Weighted cluster bounds for the Hubbard model on the ruby lattice at n = 1

Spin-½ electrons move on an infinite two-dimensional lattice with sites A, B, C, D, E and F in each cell. Each cell's bonds, with the far end's cell offset in brackets, are of two types:
  α: A–B, A–F, B–C, C–D, D–E, E–F
  β: A–C(1,0), F–D(1,0), A–E(0,1), B–D(0,1), E–C(1,−1), F–B(1,−1)
Each site has four bonds.

  H = −Σ_bonds t T_ij + Σ_sites U d_i,

with T_ij = Σ_σ (c†_iσ c_jσ + h.c.), n_i = n_i↑ + n_i↓ and d_i = n_i↑ n_i↓. Here t = 1 and U = 8. There is n = 1 electron per site, and e is the ground-state energy per site. How well do clusters of 2 to 8 sites, and stars, bound e from below?

Bounds are rounded outwards (lower ones down, upper ones up), and levels are rounded down unless marked “about”. Unless stated otherwise, gaps and percentages come from the printed numbers.

Single bonds. Sharing each site's terms equally among its bonds writes H as a sum of two-site operators h.
  α, 6 per cell: h = −T_12 + 2(d_1 + d_2). Its covalent and even ionic singlets form [[0, −2], [−2, 2]]. With N = 0 to 4 electrons the lowest levels are 0, −1, 1 − √5 ≥ −1.2361, 1 and 4.
  β, 6 per cell: the same h as α.
The minima add, so e ≥ [6 × (−1.2361) + 6 × (−1.2361)]/6 = −2.4722.

Stars. Give each site its own terms, with μ = 4, and half of each of its bonds. Its neighbours then enter through a single orbital 2, with hopping ½√(Σt²).
  Σt² = 4 × 1², so h = −T_12 + 8 d_1 − 4 n_1, with lowest levels 0, −2 − √5 ≥ −4.2361, −2 − 2√2 ≥ −4.8285, −2 − √5 ≥ −4.2361 and 0 for N = 0 to 4.
So e ≥ [6 × (−4.8285) + 4 × 6]/6 = −0.8285.

Upper bounds come from trial states. Uncorrelated sites, filled at random so as to minimize just the on-site terms, have energy 0. A Hartree–Fock state in a doubled cell (local spins up to 0.46, hardly any net spin) gives e ≤ −0.4014. Separate strips holding 11/12 of the bonds, in matrix-product states of bond dimension 120, give e ≤ −0.4325. A gap is the distance from a lower bound to −0.4325, relative to the energy 0.4325 gained over the uncorrelated sites.

Anderson's clusters. Averaging a ground state over the lattice's symmetries keeps its energy and gives equivalent terms equal means. All sites are equivalent. So if a cluster operator h has the same total coefficient, for each type of term, as one cell of H − μ Σ n_i, then 6e − 6μ = ⟨h⟩, which is at least the lowest level λ of h over all sectors of particle number and Sᶻ. Each bound has its own best μ, and a cluster's means refer to a mixture of the lowest states of h with the right density. The table gives the lower bound on e when each total is shared equally, and when the shares are optimized. Sites are named by position, so B10 is site B of cell (1,0).
row | sites | shape | bonds | largest sector | equal weights | optimized | gap | seconds
(a) | A00 B00 D01 | path | 1α 1β | 9 | −1.5863 | −1.4416 | 233% | <0.1
(b) | A00 B00 D01 E01 | 4-ring | 2α 2β | 36 | −1.0514 | −1.0514 | 143% | <0.1
(c) | A00 B00 E01 C10 | triangle, one dangling site | 1α 3β | 36 | −1.5335 | −1.1016 | 155% | <0.1
(d) | A00 B00 D01 E01 C10 | triangle, 4-ring | 2α 4β | 100 | −1.0720 | −0.9385 | 117% | 0.1
(e) | A00 B00 F00 E01 C10 | triangle, two dangling sites | 2α 3β | 100 | −1.0817 | −0.7631 | 76% | 0.1
(f) | A01 F01 E02 B10 C11 D11 | two triangles, 4-ring | 2α 6β | 400 | −1.1764 | −0.9303 | 115% | 0.2
(g) | A00 B00 F00 D01 E01 C10 | triangle, 4-ring, one dangling site | 3α 4β | 400 | −0.9194 | −0.7258 | 68% | 0.8
(h) | A00 B00 F00 D01 E01 C10 D10 | triangle, two 4-rings | 4α 5β | 1225 | −0.8183 | −0.6895 | 59% | 1
(i) | A00 B00 F00 D01 E01 F01 C10 | triangle, 4-ring, two dangling sites | 4α 4β | 1225 | −0.9058 | −0.6837 | 58% | 1
(j) | A01 B01 E01 F01 E02 B10 C11 D11 | two triangles, 4-ring, two dangling sites | 4α 6β | 4900 | −0.9048 | −0.6597 | 53% | 9
With equal weights (d), (e), (f) and (j) each lose to some smaller cluster. Optimized, (e) with 5 sites beats every equal-weight row. At equal size, optimized (e) beats (d), (g) beats (f) and (i) beats (h) despite having fewer bonds.

Number the sites as listed, from 1. Row (a) has bonds α 12, β 23. Its optimized weights, at μ = 3.58, round to
  h = −6 T_12 − 6 T_23 + 3.35 d_1 + 41.3 d_2 + 3.35 d_3 − 0.83 n_1 − 19.81 n_2 − 0.84 n_3.
With 0, 1, 2, … electrons the lowest levels are about 0.00, −23.05, −30.00, −30.129, −28.32, −19.69, 5.04. The proved minimum gives e ≥ [−30.1292 + 3.58 × 6]/6 ≥ −1.4416.

Row (e) has bonds α 12 13, β 14 15 45. Its optimized weights, at μ = 3.95, round to
  h = −6(T_12 + T_13)/2 − 5.34(T_14 + T_15)/2 − 0.66 T_45 + 37.87 d_1 + 5.36(d_2 + d_3)/2 + 4.77(d_4 + d_5)/2 − 18.85 n_1 − 1.73(n_2 + n_3)/2 − 3.12(n_4 + n_5)/2.
The levels are about 0.00, −20.54, −25.72, −27.07, −28.16, −28.279, −27.81, −26.42, −24.93, −20.07, 0.60. The proved minimum gives e ≥ [−28.2787 + 3.95 × 6]/6 ≥ −0.7632. A separate certificate, not shown, has less rounded coefficients, and its own minimum over all particle numbers gives −0.7631.

Row (g) has bonds α 12 13 45, β 15 16 24 56. Its optimized weights, at μ = 3.72, round to
  h = −2.9 T_12 − 2.35 T_13 − 0.75 T_45 − 2.68 T_15 − 2.08 T_16 − 0.5 T_24 − 0.74 T_56 + 31.48 d_1 + 4.29 d_2 + 2.56 d_3 + 1.27 d_4 + 6.8 d_5 + 1.6 d_6 − 15.5 n_1 − 1.64 n_2 − 0.86 n_3 − 0.18 n_4 − 3.33 n_5 − 0.81 n_6.
The levels are about 0.00, −17.20, −22.96, −24.90, −25.92, −26.49, −26.675, −26.06, −24.64, −22.88, −19.95, −14.26, 3.36. The proved minimum gives e ≥ [−26.6747 + 3.72 × 6]/6 ≥ −0.7258.

Row (i) has bonds α 12 13 45 56, β 15 17 24 57. In its certificate, at μ = 3.88, h is the sum over rows of the coefficient times the average of the operators.
operators | equal share | mean at equal shares (uncertified) | optimized coefficient, rounded
T_ij on α bonds, total −6:
  T_12, T_45 | 1/2 | 0.57 | −3.58
  T_13, T_56 | 1/2 | 1.06 | −2.42
T_ij on β bonds, total −6:
  T_15 | 1/4 | 0.39 | −2.67
  T_17, T_57 | 1/2 | 0.73 | −2.83
  T_24 | 1/4 | 1.18 | −0.5
d_i, total 48:
  d_1, d_5 | 2/7 | 0.11 | 38.51
  d_2, d_4 | 2/7 | 0.09 | 6.11
  d_3, d_6 | 2/7 | 0.06 | 0.96
  d_7 | 1/7 | 0.06 | 2.42
n_i, total −23.28:
  n_1, n_5 | 2/7 | 0.99 | −19.33
  n_2, n_4 | 2/7 | 1.01 | −2.41
  n_3, n_6 | 2/7 | 1.01 | −0.17
  n_7 | 1/7 | 0.98 | −1.37
The levels are about 0.00, −13.07, −22.50, −24.46, −25.99, −27.07, −27.26, −27.382, −27.04, −26.38, −25.54, −23.10, −20.42, −11.25, 1.44. The proved minimum gives e ≥ [−27.3819 + 3.88 × 6]/6 ≥ −0.6837. Equal weights let ⟨T_24⟩ exceed ⟨T_15⟩ by 0.79, and the optimum brings both to about 0.53.

Reweighting (i) gains 0.2221, or 47% of its gap at equal weights. By the unrounded bounds of separate runs, reweighting only T_ij gives 24% of that gain, only d_i gives 5% and only n_i gives 1%. Reweighting all but T_ij gives 34%, all but d_i gives 24% and all but n_i gives 37%.

The gap 0.2512 of (i) splits among the terms of H by the difference of their uncertified means:
term | coefficient per site | mean in the bound | in the best trial state | part of the gap
T_ij on α bonds | −1 | 0.80491 | 0.43442 | 0.370
T_ij on β bonds | −1 | 0.52613 | 0.36505 | 0.161
d_i | 8 | 0.08093 | 0.04587 | −0.280

Result: −0.6597 ≤ e ≤ −0.4325, a gap of 53%. The lower bound comes from row (j), by a separate certificate that is not shown. The best mean-field energy found, −0.4014, is too high by 0.0311 to 0.2583.